11 repelling beads joined by 10 springs into a tree

Classical beads a to k move in three dimensions. Each of the springs ab, bc, bi, bj, bk, cd, cf, cg, ch, de has the energy r²/2, and each of the 55 pairs of beads adds 1/r², r being their distance. Springs can cross. Enclose the lowest energy E₀.

Bounds are rounded outwards (lower ones down, upper ones up), the best c down, and energies in other dimensions up. Unless stated otherwise, gaps come from the printed bounds, and shares of the gap are rounded so that they add up.

For any w > 0, 1/r² ≥ m(w) − wr²/2 with m = √(2w), and equality at w = 2/r⁴. Giving each pair a weight w leaves Σ m(w) plus a quadratic form in the positions, with the matrix Ω = L − L(w), where L is the springs' graph Laplacian and L(w) that of the weights. So Ω ⪰ 0 proves E₀ ≥ Σ m(w).

Equal weights. The degrees are 1, 5, 5, 2, 1, 1, 1, 1, 1, 1, 1, and det(λ − L) = λ(λ − 1)⁵(λ⁵ − 15λ⁴ + 74λ³ − 134λ² + 73λ − 11). Its lowest nonzero root, 0.2514, must cover the eigenvalue 11w of L(w), so w = 0.02285 (rounded down) and E₀ ≥ 11.75.

Paths. There are 10, 21, 20, 4 pairs at graph distances D = 1, 2, 3, 4. Try w = c/D⁴. By Cauchy–Schwarz a pair's r² is at most D times the sum of r² along a shortest path, so it loads each spring there by c/D³, shared equally among such paths. The loads, divided by c, are
bc: 1 + 8/8 + 17/27 + 4/64 = 2.6921
cd: 1 + 5/8 + 8/27 + 4/64 = 1.9838
cf cg ch: 1 + 4/8 + 5/27 = 1.6852
ab bi bj bk: 1 + 4/8 + 4/27 + 1/64 = 1.6638
de: 1 + 1/8 + 4/27 + 4/64 = 1.3356
Loads up to 1 keep Ω ⪰ 0, so c ≈ 0.3715. The unrounded c gives m ≈ 0.8619, 0.2155, 0.0958, 0.0539 and E₀ ≥ 15.27. Testing Ω directly allows c = 0.5293, for 18.23.

Free weights. E is convex in the Gram matrix of the beads, so its minimum in 10 dimensions is easy to find, and its unrounded distances give the best w, here rounded down.
pairs | D | r | w | m | r in 3D
ab bi bj bk | 1 | 1.411 | 0.505 | 1.0050 | 1.41–1.43
bc | 1 | 1.808 | 0.187 | 0.6116 | 1.85
cd | 1 | 1.522 | 0.372 | 0.8626 | 1.54
cf cg ch | 1 | 1.409 | 0.507 | 1.0070 | 1.40–1.43
de | 1 | 1.283 | 0.738 | 1.2149 | 1.28
ac ci cj ck | 2 | 2.692 | 0.0381 | 0.2760 | 2.57–2.90
ai aj ak ij ik jk | 2 | 2.122 | 0.0987 | 0.4443 | 1.87–2.76
bd | 2 | 2.887 | 0.0288 | 0.2400 | 3.11
bf bg bh | 2 | 2.631 | 0.0417 | 0.2888 | 2.48–2.85
ce | 2 | 2.804 | 0.0323 | 0.2542 | 2.83
df dg dh | 2 | 2.223 | 0.0818 | 0.4045 | 2.00–2.39
fg fh gh | 2 | 2.132 | 0.0968 | 0.4400 | 1.90–2.78
ad di dj dk | 3 | 3.627 | 0.0115 | 0.1517 | 3.22–4.09
af ag ah fi fj fk gi gj gk hi hj hk | 3 | 3.376 | 0.0153 | 0.1749 | 2.87–3.89
be | 3 | 4.054 | 0.0074 | 0.1217 | 4.32
ef eg eh | 3 | 3.305 | 0.0167 | 0.1828 | 3.04–3.49
ae ei ej ek | 4 | 4.695 | 0.00411 | 0.0907 | 4.18–5.37
Ω has the diagonal 0.099, 2.632, 2.735, 0.57, 0.156, 0.098, 0.098, 0.098, 0.099, 0.099, 0.099, and exact elimination finds only the positive pivots 0.1, 0.164, 0.353, 0.259, 0.0005, 0.0009, 0.0009, 0.0008, 0.0004, 0.0003. So E₀ ≥ 21.13. Weights of 14 digits (0.01 s) give 21.14, and with the best of 150 descents in 3D,
21.14 ≤ E₀ ≤ 21.51.

Relative to the upper bound, the gap is 45% with equal weights, 29% with paths, 15% with the best c and 1.7% with free weights. The relaxed optimum spans 7 dimensions (numerically), with Σx² = 25.2, 6.16, 2.27, 2.27, 2.25, 2.25, 2.25 along its principal axes. The trial has Σx² = 29.2, 8.77, 6.64. Of the gap, from unrounded values, under 0.1% is the quadratic form Ω, and the tangents lose over 99.9%, led by the rows of ai (35.9%), fg (24.2%) and af (18.7%). The best energies found in 1D (37.38) and in 2D (22.73) obey the same bound.